# A lower bound from local energies: 4 electrons in 5 orbitals of [H···H···SiH₃]⁺ with H1 0.78 Å from H2 and 2.75 Å from Si

The reacting complex [H···H···SiH₃]⁺, with H1 0.78 Å from H2 and 2.75 Å from Si, in a straight line. Bond lengths in Å: Si–H4 1.46. We keep 4 electrons in 5 atom-centred combinations of RHF/6-31G orbitals, and freeze the other 14. They are 1 = s(H1), 2 = s(H2), 3 = sp(Si→H4), 4 = s(H4), 5 = p(Si). Only the Coulomb integrals (pp|qq) and the larger exchange integrals (pq|pq) are kept, and the mean field of the others is included in h. Off-diagonal elements of h that are smaller than 20 millihartree are dropped.

H = Σ h_pq E_pq + ½ Σ (pq|rs) (E_pq E_rs − δ_qr E_ps), where E_pq = a†_p↑ a_q↑ + a†_p↓ a_q↓. It is defined by these rounded integrals, in units of 5 millihartree, with h_pq = h_qp and (pq|rs) = (qp|rs) = (rs|pq). Any others are zero.
h11 = −295, h22 = −260, h33 = −268, h44 = −283, h55 = −253, h12 = −66, h15 = 16, h25 = −5, h34 = −58, h35 = 10, h45 = −10
(11|11) = 161, (11|22) = 93, (11|33) = 39, (11|44) = 31, (11|55) = 46, (22|22) = 162, (22|33) = 28, (22|44) = 24, (22|55) = 32, (33|33) = 96, (33|44) = 78, (33|55) = 75, (44|44) = 163, (44|55) = 56, (55|55) = 78
(35|35) = 9

Proved bounds are rounded outwards, and the gaps between them come from the printed numbers. Means, estimates and other approximate numbers below are rounded one at a time, so a list of them can miss its exact total in the last digit, and one that shows as zero may just be small. The bounds and gains that are used to compare choices come from unrounded coefficients, so a proof with rounded ones can differ from them. Choices that are combined are tuned again together, so their gains do not simply add.

The aim is to bound the lowest energy E with two up and two down electrons from below, using only a guess at the sizes of the ground state's amplitudes.

## A trial state

For an upper bound use a Gutzwiller state ψ. Start from the determinant with these molecular orbitals, given as unnormalized combinations of orbitals 1 to 5:
two electrons in each of (18, 20, 0, 0, −3) and (0, 0, 17, 20, 0)
Expand it in occupations of the original orbitals, and multiply each term by g_p for every doubly occupied p, with g = (0.95, 0.6, 1, 0.65, 0.65).
Let z1 be the number of electrons in orbital 1 minus one, m1 its up electrons minus its down electrons, and so on. Summing exactly over the determinants of ψ gives, after rounding,
⟨z⟩ ≈ (0.07, −0.10, 0.04, −0.04, −0.97)
⟨z²⟩ ≈ (0.38, 0.37, 0.40, 0.40, 0.97)
The off-diagonal elements of h contribute −242.09 to its energy and the rest of H −768.72, both rounded up, so E ≤ −1010.81.

## One square for each pair of determinants

Choose any positive number u_I for each determinant I. If H connects I and J by the element t, take the vector v = u_J |I⟩ ± u_I |J⟩, with the sign of t. The nonnegative operator |t| v v†/(u_I u_J) has that same element, and has |t| u_J/u_I and |t| u_I/u_J on its diagonal. Subtracting one of these for every such pair leaves a diagonal operator, with the values
e_I = H_II − Σ_J |H_IJ| u_J/u_I, summed over J ≠ I.
So E is at least the lowest of these local energies, which is Barta's inequality. The off-diagonal elements of H are the h_pq, for an electron that moves between p and q, and the exchange integrals (pq|pq), for two opposite spins that change places or a pair that moves. Measure the local energies from −813, the lowest H_II, and write a determinant by what each orbital holds.

Taking every u = 1 gives Gershgorin's bound.

The lowest local energies are those of these determinants, and of any with the same sum:
|↑↓↑↓0⟩: 0 − 2·66 − 2·58 − 2·10 − 16 − 5 = −289
|↑↓200⟩: 45 − 2·66 − 2·58 − 2·10 − 16 − 9 − 5 = −253
|20↑↓0⟩: 51 − 2·66 − 2·58 − 2·16 − 2·10 = −249
So E ≥ −813 − 289 = −1102. The mean local energy, weighted by u², is about −110.60.
That mean is the energy of u itself when the signs are ignored, so no choice of u can give a bound above it.

## Improving the guess

Raising u for a determinant raises its own local energy and lowers its neighbours'. So u should grow where the local energy is lowest. Take u to be a product of factors g^f, like a Jastrow factor, where each f is a simple function of the occupations. These are the families to try:
- each orbital's charge: z1, z2, z3, z4, z5
- Gutzwiller factors: z1², z2², z3², z4², z5²
- spins across the strong hops: m1 m2, m3 m4
- charges across the strong hops: z1 z2, z3 z4
- both ends of a strong hop charged: z1² z2², z3² z4²
- other pairs of charges: z1 z3, z1 z5, z2 z5, z3 z5, z4 z5
- other coupled spins: m1 m5, m2 m5, m3 m5, m4 m5
A family is promising if it accounts for much of the variation in the local energy. So each round shows the share of its variance, weighted by u², that a least-squares fit gains from the family. But the bound depends only on the lowest local energies, so a family helps only if it tells those determinants from their neighbours. The last column is the lowest local energy with that family added, when all the g are tuned to make it highest (computed, not proved). We take the best by that column, for up to four rounds. After each choice we tune the g with a preference for values near 1, round them, and then adjust them in steps of 0.01 to raise the bound. That preference, as well as the rounding, can leave the bound below the value in the table.

## Round 1

| family | share of the variance | lowest local energy |
| --- | --- | --- |
| each orbital's charge | 1% | −268.0 |
| Gutzwiller factors | 23% | −237.8 |
| spins across the strong hops | 27% | −250.8 |
| charges across the strong hops | 41% | −258.2 |
| both ends of a strong hop charged | 8% | −257.2 |
| other pairs of charges | 15% | −289.0 |
| other coupled spins | 1% | −269.7 |

Take Gutzwiller factors. Tuning, rounding and adjusting the g gives
u = 0.79^(z1²) · 1.08^(z2²) · 1.03^(z3²) · 0.82^(z4²) · 1.61^(z5²)

The lowest local energies are those of these determinants, and of any with the same sum, where the ratios are shown rounded:
|0↑↑↓↓⟩: 42 − 116·0.8446 − 66·1.3671 − 20·1.6583 − 16·2.0380 − 10·1.7388 − 9·1.0000 ≈ −238.36
|20↑↓0⟩: 51 − 132·1.1721 − 116·0.8446 − 32·0.7862 − 10·0.6398 − 10·0.5093 ≈ −238.34
|20200⟩: 100 − 132·1.17206 − 116·1.18399 − 32·0.78623 − 20·0.60303 − 9·1.00000 ≈ −238.27
So E ≥ −813 − 238.37 = −1051.37. The mean local energy, weighted by u², is about −108.49.

## Round 2

| family | share of the variance | lowest local energy |
| --- | --- | --- |
| each orbital's charge | 3% | −220.7 |
| spins across the strong hops | 18% | −230.7 |
| charges across the strong hops | 56% | −221.1 |
| both ends of a strong hop charged | 5% | −226.8 |
| other pairs of charges | 12% | −217.5 |
| other coupled spins | 0% | −232.9 |

Take other pairs of charges. Tuning, rounding and adjusting the g gives
u = 0.86^(z1²) · 0.91^(z2²) · 1.01^(z3²) · 0.81^(z4²) · 1.95^(z5²) · 0.99^(z1 z3) · 1.97^(z1 z5) · 2.23^(z2 z5) · 1.64^(z3 z5) · 1.71^(z4 z5)

The lowest local energies are those of these determinants, and of any with the same sum, where the ratios are shown rounded:
|20↑↓0⟩: 51 − 132·1.1288 − 58·0.8445 − 58·0.7925 − 32·0.5268 − 10·0.4622 − 10·0.3670 ≈ −218.10
|20020⟩: 105 − 132·1.1175 − 116·1.2618 − 32·0.5438 − 20·0.5832 ≈ −217.94
|20↑0↓⟩: 108 − 132·1.2778 − 58·1.2595 − 10·2.7251 − 10·2.3013 − 16·0.5946 − 5·1.8600 − 9·1.0000 − 10·0.6267 ≈ −218.07
So E ≥ −813 − 218.1 = −1031.1. The mean local energy, weighted by u², is about −113.95.

## Round 3

| family | share of the variance | lowest local energy |
| --- | --- | --- |
| each orbital's charge | 5% | −216.6 |
| spins across the strong hops | 23% | −213.8 |
| charges across the strong hops | 56% | −213.4 |
| both ends of a strong hop charged | 7% | −214.8 |
| other coupled spins | 0% | −215.8 |

Take charges across the strong hops. Tuning, rounding and adjusting the g gives
u = 0.53^(z1²) · 0.54^(z2²) · 0.83^(z3²) · 0.68^(z4²) · 1.73^(z5²) · 0.99^(z1 z3) · 1.37^(z1 z5) · 1.5^(z2 z5) · 1.43^(z3 z5) · 1.48^(z4 z5) · 0.36^(z1 z2) · 0.69^(z3 z4)

The lowest local energies are those of these determinants, and of any with the same sum, where the ratios are shown rounded:
|↑↓↑↓0⟩: 0 − 66·0.8704 − 58·0.8466 − 66·0.7261 − 58·0.7903 − 16·0.3064 − 10·0.4798 − 10·0.3931 − 5·0.3121 ≈ −215.50
|0↑↑↓↓⟩: 42 − 66·1.0189 − 16·3.2642 − 58·0.8262 − 58·0.8098 − 10·1.3895 − 5·2.3701 − 9·1.0000 − 10·0.7256 − 5·0.1637 ≈ −215.18
|20↑↓0⟩: 51 − 132·1.14885 − 58·0.83811 − 58·0.79832 − 32·0.35860 − 10·0.44261 − 10·0.35900 ≈ −215.05
So E ≥ −813 − 215.51 = −1028.51. The mean local energy, weighted by u², is about −163.23.

## Round 4

| family | share of the variance | lowest local energy |
| --- | --- | --- |
| each orbital's charge | 0% | −211.9 |
| spins across the strong hops | 52% | −210.9 |
| both ends of a strong hop charged | 1% | −211.4 |
| other coupled spins | 1% | −213.3 |

Take spins across the strong hops. Tuning, rounding and adjusting the g gives
u = 0.85^(z1²) · 0.87^(z2²) · 1.03^(z3²) · 0.83^(z4²) · 1.23^(z5²) · 0.99^(z1 z3) · 1.18^(z1 z5) · 1.32^(z2 z5) · 1.19^(z3 z5) · 1.24^(z4 z5) · 0.36^(z1 z2) · 0.56^(z3 z4) · 0.38^(m1 m2) · 0.53^(m3 m4)

The lowest local energies are those of these determinants, and of any with the same sum, where the ratios are shown rounded:
|0↑↓↑↓⟩: 33 − 66·1.0235 − 16·3.8080 − 58·0.8173 − 58·0.8010 − 5·2.6572 − 10·0.5149 − 10·0.3698 − 5·0.2473 ≈ −212.71
|↑↓020⟩: 58 − 116·1.2879 − 66·0.8820 − 66·0.6908 − 20·0.5716 − 16·0.2709 − 5·0.2801 ≈ −212.37
|20020⟩: 105 − 132·1.13377 − 116·1.27499 − 20·0.51096 − 32·0.31754 ≈ −212.94
So E ≥ −813 − 212.94 = −1025.94. The mean local energy, weighted by u², is about −203.59.

## Where the slack is

The bound is about 15.13 below the upper bound. In ψ the squares account for 13.46 of that, and local energies above the lowest for 1.67. A perfect u would make all the local energies equal, and give about −1021.42 (computed, not proved), which is the lowest energy if every off-diagonal element of H is made negative. The rest of the way to E is the price of ignoring the signs, which can't all be favourable around every loop of moves.

## Result

So −1025.94 ≤ E ≤ −1010.81 is proved for this Hamiltonian. The window is 15.13 wide (about 76 millihartree). Diagonalizing in floating point gives E ≈ −1011.08, which isn't part of the proof.

# The same method for 4 electrons in 5 orbitals of [H···H···SiH₃]⁺ with H1 1.01 Å from H2 and 1.69 Å from Si

The reacting complex [H···H···SiH₃]⁺, with H1 1.01 Å from H2 and 1.69 Å from Si, in a straight line. Bond lengths in Å: Si–H4 1.46. We keep 4 electrons in 5 atom-centred combinations of RHF/6-31G orbitals, and freeze the other 14. They are 1 = s(H1), 2 = s(H2), 3 = p(Si), 4 = sp(Si→H4), 5 = s(H4). Only the Coulomb integrals (pp|qq) and the larger exchange integrals (pq|pq) are kept, and the mean field of the others is included in h. Off-diagonal elements of h that are smaller than 20 millihartree are dropped.

H = Σ h_pq E_pq + ½ Σ (pq|rs) (E_pq E_rs − δ_qr E_ps), where E_pq = a†_p↑ a_q↑ + a†_p↓ a_q↓. It is defined by these rounded integrals, in units of 5 millihartree, with h_pq = h_qp and (pq|rs) = (qp|rs) = (rs|pq). Any others are zero.
h11 = −341, h22 = −279, h33 = −282, h44 = −294, h55 = −302, h12 = −51, h13 = 49, h14 = −10, h23 = −6, h34 = 9, h45 = −58
(11|11) = 168, (11|22) = 87, (11|33) = 68, (11|44) = 55, (11|55) = 41, (22|22) = 154, (22|33) = 41, (22|44) = 36, (22|55) = 30, (33|33) = 82, (33|44) = 78, (33|55) = 58, (44|44) = 95, (44|55) = 78, (55|55) = 163
(34|34) = 10

The aim is to bound the lowest energy E with two up and two down electrons from below, using only a guess at the sizes of the ground state's amplitudes.

## A trial state

For an upper bound use a Gutzwiller state ψ. Start from the determinant with these molecular orbitals, given as unnormalized combinations of orbitals 1 to 5:
two electrons in each of (20, 18, −10, 1, −1) and (0, −1, −1, 16, 20)
Expand it in occupations of the original orbitals, and multiply each term by g_p for every doubly occupied p, with g = (0.95, 0.55, 0.7, 1, 0.65).
Summing exactly over the determinants of ψ gives, after rounding,
⟨z⟩ ≈ (0.07, −0.34, −0.73, −0.01, 0.00)
⟨z²⟩ ≈ (0.42, 0.45, 0.75, 0.40, 0.39)
The off-diagonal elements of h contribute −244.84 to its energy and the rest of H −838.60, both rounded up, so E ≤ −1083.44.

## One square for each pair of determinants

The off-diagonal elements of H are the h_pq, for an electron that moves between p and q, and the exchange integrals (pq|pq), for two opposite spins that change places or a pair that moves. Measure the local energies from −889, the lowest H_II, and write a determinant by what each orbital holds.

Taking every u = 1 gives Gershgorin's bound.

The lowest local energies are those of these determinants, and of any with the same sum:
|↑↓0↓↑⟩: 0 − 2·58 − 2·51 − 49 − 2·10 − 9 − 6 = −302
|↑↓0↑↓⟩: 0 − 2·58 − 2·51 − 49 − 9 − 6 = −282
|200↑↓⟩: 49 − 2·58 − 2·51 − 2·49 − 10 − 9 = −286
So E ≥ −889 − 302 = −1191. The mean local energy, weighted by u², is about −131.24.

## Improving the guess

Take u to be a product of factors g^f, like a Jastrow factor, where each f is a simple function of the occupations. These are the families to try:
- each orbital's charge: z1, z2, z3, z4, z5
- Gutzwiller factors: z1², z2², z3², z4², z5²
- spins across the strong hops: m1 m2, m1 m3, m4 m5
- charges across the strong hops: z1 z2, z1 z3, z4 z5
- both ends of a strong hop charged: z1² z2², z1² z3², z4² z5²
- other pairs of charges: z1 z4, z1 z5, z2 z3, z3 z4, z3 z5
- other coupled spins: m1 m4, m2 m3, m3 m4
The last column is the lowest local energy with that family added, when all the g are tuned to make it highest (computed, not proved).

## Round 1

| family | share of the variance | lowest local energy |
| --- | --- | --- |
| each orbital's charge | 4% | −277.1 |
| Gutzwiller factors | 27% | −260.4 |
| spins across the strong hops | 31% | −267.1 |
| charges across the strong hops | 37% | −271.2 |
| both ends of a strong hop charged | 11% | −280.1 |
| other pairs of charges | 31% | −293.8 |
| other coupled spins | 4% | −286.0 |

Take Gutzwiller factors. Tuning, rounding and adjusting the g gives
u = 0.84^(z1²) · 1.14^(z2²) · 1.33^(z3²) · 1.04^(z4²) · 0.79^(z5²)

The lowest local energies are those of these determinants, and of any with the same sum, where the ratios are shown rounded:
|↑↓↓0↑⟩: 10 − 98·1.11720 − 102·0.95760 − 58·0.75962 − 9·1.27885 − 10·0.80769 ≈ −260.81
|↑↓020⟩: 45 − 116·1.2171 − 102·0.9576 − 49·0.6316 − 18·0.7230 − 10·1.0000 − 10·0.8077 − 6·0.8571 ≈ −261.04
|↑↓↓↑0⟩: 58 − 98·1.11720 − 102·0.95760 − 58·1.31646 − 18·1.38320 − 10·1.00000 ≈ −260.41
So E ≥ −889 − 261.05 = −1150.05. The mean local energy, weighted by u², is about −130.69.

## Round 2

| family | share of the variance | lowest local energy |
| --- | --- | --- |
| each orbital's charge | 6% | −236.2 |
| spins across the strong hops | 21% | −244.0 |
| charges across the strong hops | 54% | −225.4 |
| both ends of a strong hop charged | 4% | −239.5 |
| other pairs of charges | 18% | −230.0 |
| other coupled spins | 7% | −253.2 |

Take charges across the strong hops. Tuning, rounding and adjusting the g gives
u = 0.61^(z1²) · 0.66^(z2²) · 1.02^(z3²) · 0.77^(z4²) · 0.52^(z5²) · 0.53^(z1 z2) · 0.77^(z1 z3) · 0.48^(z4 z5)

The lowest local energies are those of these determinants, and of any with the same sum, where the ratios are shown rounded:
|↑↓0↓↑⟩: 0 − 116·0.8342 − 51·0.9865 − 51·0.5849 − 49·0.5980 − 9·0.7549 − 10·0.6100 − 6·0.6471 − 10·0.3617 ≈ −226.60
|200↑↓⟩: 49 − 102·1.01366 − 116·0.83417 − 98·0.65590 − 9·0.58127 − 10·0.51514 ≈ −225.82
|0↑↓↑↓⟩: 53 − 116·0.83417 − 49·1.67213 − 51·1.08197 − 10·1.26230 − 10·1.00000 − 9·1.02000 − 6·0.97805 − 9·0.60476 − 6·0.46337 ≈ −226.77
So E ≥ −889 − 226.78 = −1115.78. The mean local energy, weighted by u², is about −174.75.

## Round 3

| family | share of the variance | lowest local energy |
| --- | --- | --- |
| each orbital's charge | 6% | −220.3 |
| spins across the strong hops | 69% | −216.9 |
| both ends of a strong hop charged | 3% | −218.2 |
| other pairs of charges | 6% | −217.9 |
| other coupled spins | 21% | −224.2 |

Take spins across the strong hops. Tuning, rounding and adjusting the g gives
u = 0.72^(z1²) · 0.72^(z2²) · 0.98^(z3²) · 1.14^(z4²) · 0.78^(z5²) · 0.52^(z1 z2) · 0.75^(z1 z3) · 0.43^(z4 z5) · 0.75^(m1 m2) · 0.87^(m1 m3) · 0.4^(m4 m5)

The lowest local energies are those of these determinants, and of any with the same sum, where the ratios are shown rounded:
|200↑↓⟩: 49 − 102·1.0031 − 116·0.8272 − 98·0.6353 − 9·0.3490 − 10·0.2470 ≈ −217.14
|0↑↓20⟩: 94 − 116·1.209 − 49·1.815 − 51·1.149 − 6·1.018 − 10·0.608 − 10·0.452 − 9·0.493 − 6·0.489 ≈ −217.86
|02020⟩: 136 − 102·1.78326 − 116·1.20895 − 12·0.98262 − 18·0.51319 − 20·0.36322 − 10·0.32871 ≈ −217.71
So E ≥ −889 − 217.86 = −1106.86. The mean local energy, weighted by u², is about −201.42.

## Round 4

| family | share of the variance | lowest local energy |
| --- | --- | --- |
| each orbital's charge | 18% | −212.9 |
| both ends of a strong hop charged | 1% | −213.8 |
| other pairs of charges | 22% | −210.6 |
| other coupled spins | 1% | −215.8 |

Take other pairs of charges. Tuning, rounding and adjusting the g gives
u = 0.79^(z1²) · 0.85^(z2²) · 1.04^(z3²) · 0.77^(z4²) · 0.68^(z5²) · 0.67^(z1 z2) · 0.91^(z1 z3) · 0.24^(z4 z5) · 0.74^(m1 m2) · 0.91^(m1 m3) · 0.37^(m4 m5) · 0.8^(z1 z4) · 0.83^(z1 z5) · 1.27^(z2 z3) · 0.74^(z3 z4) · 0.77^(z3 z5)

The lowest local energies are those of these determinants, and of any with the same sum, where the ratios are shown rounded:
|↑↓0↓↑⟩: 0 − 51·1.03506 − 58·0.83994 − 58·0.77577 − 49·0.56212 − 51·0.53142 − 6·0.66462 − 9·0.30104 − 10·0.25602 − 10·0.16930 ≈ −212.10
|↑↓020⟩: 45 − 116·1.19056 − 51·0.99765 − 51·0.55135 − 49·0.56047 − 6·0.63873 − 9·0.31651 − 9·0.26210 − 10·0.17852 − 10·0.09715 ≈ −211.36
|20020⟩: 102 − 116·1.2352 − 102·1.0024 − 98·0.6402 − 18·0.2580 − 10·0.0779 ≈ −211.69
So E ≥ −889 − 212.1 = −1101.1. The mean local energy, weighted by u², is about −203.54.

## Where the slack is

The bound is about 17.66 below the upper bound. In ψ the squares account for 14.17 of that, and local energies above the lowest for 3.48. Rounding accounts for the remaining 0.01. A perfect u would make all the local energies equal, and give about −1095.59 (computed, not proved), which is the lowest energy if every off-diagonal element of H is made negative. The rest of the way to E is the price of ignoring the signs, which can't all be favourable around every loop of moves.

## Result

So −1101.10 ≤ E ≤ −1083.44 is proved for this Hamiltonian. The window is 17.66 wide (about 88 millihartree). Diagonalizing in floating point gives E ≈ −1083.88, which isn't part of the proof.